Casimir inequalities for a spin-½ Heisenberg strip with four sites, one pentagon and one pendant spin per cell

Each cell n ∈ ℤ has spins aₙ, bₙ, cₙ and dₙ of length ½ (ħ = 1), and

H = Σₙ [aₙ·bₙ + 4 (aₙ·dₙ + cₙ·cₙ₊₁) + 2 cₙ·aₙ₊₁ + dₙ·cₙ₊₁].

Bound the ground-state energy per cell, e, in exact rationals by adding angular momenta.

Bounds and percentage ranges are rounded outwards (lower ends down, upper ends up). The gap and percentages come from the printed bounds.

Averaged over n, let x = ⟨aₙ·bₙ⟩, y = ⟨aₙ·dₙ⟩, z = ⟨cₙ·aₙ₊₁⟩, u = ⟨cₙ·cₙ₊₁⟩ and v = ⟨dₙ·cₙ₊₁⟩, so that e = x + 4y + 2z + 4u + v. A block here is two groups of spins, with one coupling inside each and one between them. The pairs in a group of total length A add up to [A(A + 1) − Σs(s + 1)]/2, and groups of lengths A ≥ B have a scalar product in [−B(A + 1), AB]. A block's lowest level is a linear inequality on the means, and a linear program combines these.

Single bonds give x ≥ −3/4, y ≥ −3/4, z ≥ −3/4, u ≥ −3/4 and v ≥ −3/4, so e ≥ −3/4 − 3 − 3/2 − 3 − 3/4 = −9.

Blocks of three spins:
- a₁·(b₁ + d₁) ≥ −½×(1 + 1), so x + y ≥ −1 (the last optimum had −3/2).
- a₂·(c₁ + d₂) ≥ −½×(1 + 1), so y + z ≥ −1 (was −3/2).
- d₁·(a₁ + c₂) ≥ −½×(1 + 1), so y + v ≥ −1 (was −3/2).
- c₂·(c₁ + c₃) ≥ −½×(1 + 1), so u ≥ −1/2 (was −3/4).
Then e = (x + y) + 2(y + z) + (y + v) + 4u ≥ −1 − 2 − 1 − 2 = −6. An optimal point is x = −1/2, y = −1/2, z = −1/2, u = −1/2, v = −1/2. Such blocks of four, five or six gain nothing in x, y, z, u and v alone.

Bring in the uncoupled p = ⟨cₙ·dₙ₊₁⟩ and q = ⟨cₙ·cₙ₊₂⟩, which must cancel in the end:
- (c₁ + a₂ + d₂)² ≥ 3/4 (spin ½ or more) puts its three pairs' sum at or above (3/4 − 3×3/4)/2, so y + z + p ≥ −3/4.
- (c₁ + c₂ + c₃)² ≥ 3/4 (spin ½ or more) puts its three pairs' sum at or above (3/4 − 3×3/4)/2, so 2u + q ≥ −3/4.
- With d₂ + c₃ of length 0 or 1, −2 c₁·(d₂ + c₃) + d₂·c₃ is at least 0 − 3/4 = −3/4 or −1 + 1/4 = −3/4, so v − 2p − 2q ≥ −3/4.
Then e = (x + y) + y + 2(y + z + p) + 2(2u + q) + (v − 2p − 2q) ≥ −1 − 3/4 − 3/2 − 3/2 − 3/4 = −11/2 = −5.5. An optimal point is x = −1/4, y = −3/4, z = −1/4, u = −3/8, v = −1/4, p = 1/4, q = 0.

All two-group blocks of up to six among nine consecutive spins (ordered a₁, b₁, c₁, d₁, a₂, …), with 32 unknowns, stay at −11/2. The uncoupled p and q were picked with hindsight, by trying subsets of the means in this program's certificate.

From above, take products of blocks in which two groups at full length are coupled to their least total spin. The projection theorem gives the moments, and a bond between blocks has their product. Periods of 1 and 2 cells were searched.
- Single spins, repeated every two cells: point a₁, c₁, b₂, d₂ up and b₁, d₁, a₂, c₂ down. Then x = −1/4, y = −1/4, z = −1/4, u = −1/4 and v = 1/4, so e ≤ −5/2 = −2.5.
- Pairs, repeated every two cells: couple a₁ with d₁ to a singlet, so that ⟨a₁·d₁⟩ = −3/4; likewise c₁ with c₂; likewise a₂ with d₂; point b₁, b₂ up. Then x = 0, y = −3/4, z = 0, u = (−3/4 + 0)/2 = −3/8 and v = 0, so e ≤ −9/2 = −4.5.
- Up to five spins: nothing lower was found.

Numerically, locally translation-invariant density matrices on 11 spins certify e ≥ −5.137 (1 s for the best cluster tried), and a matrix-product state of bond dimension 32 certifies e ≤ −4.921 (2 s). The gap between the rational bounds −11/2 and −9/2 is 1.00, about 20% of |e| ≈ 4.921. By the numerical bounds, the rational lower bound's own error is 36 to 58% of that gap.

The matrix-product state has x = −0.1190, y = −0.7216, z = −0.1026, u = −0.4299, v = 0.0087, p = 0.0894 and q = 0.1727 (uncertified). Its excess over −11/2, which includes its own error, is the sum of each inequality's slack times its multiplier:

inequality | slack | multiplier | product
x + y ≥ −1 | 0.1594 | 1 | 0.1594
y ≥ −3/4 | 0.0284 | 1 | 0.0284
y + z + p ≥ −3/4 | 0.0152 | 2 | 0.0304
2u + q ≥ −3/4 | 0.0629 | 2 | 0.1258
v − 2p − 2q ≥ −3/4 | 0.2345 | 1 | 0.2345

These products, from the rounded means, add up to 0.5785.

With coupling J on the x and v bonds, e = Jx + 4y + 2z + 4u + Jv. Keep to coupled pairs. Other blocks then matter too:
- a₂·(c₁ + b₂ + d₂) ≥ −½×(3/2 + 1), so x + y + z ≥ −5/4.
- c₂·(c₁ + d₁ + c₃) ≥ −½×(3/2 + 1), so 2u + v ≥ −5/4.

J | optimal x, y, z, u, v | e ≥
0 to 3 | −1/4, −3/4, −1/4, −1/2, −1/4 | −11/2 − (1/2)J
3 to 16 | −3/4, −1/4, −1/4, −1/4, −3/4 | −5/2 − (3/2)J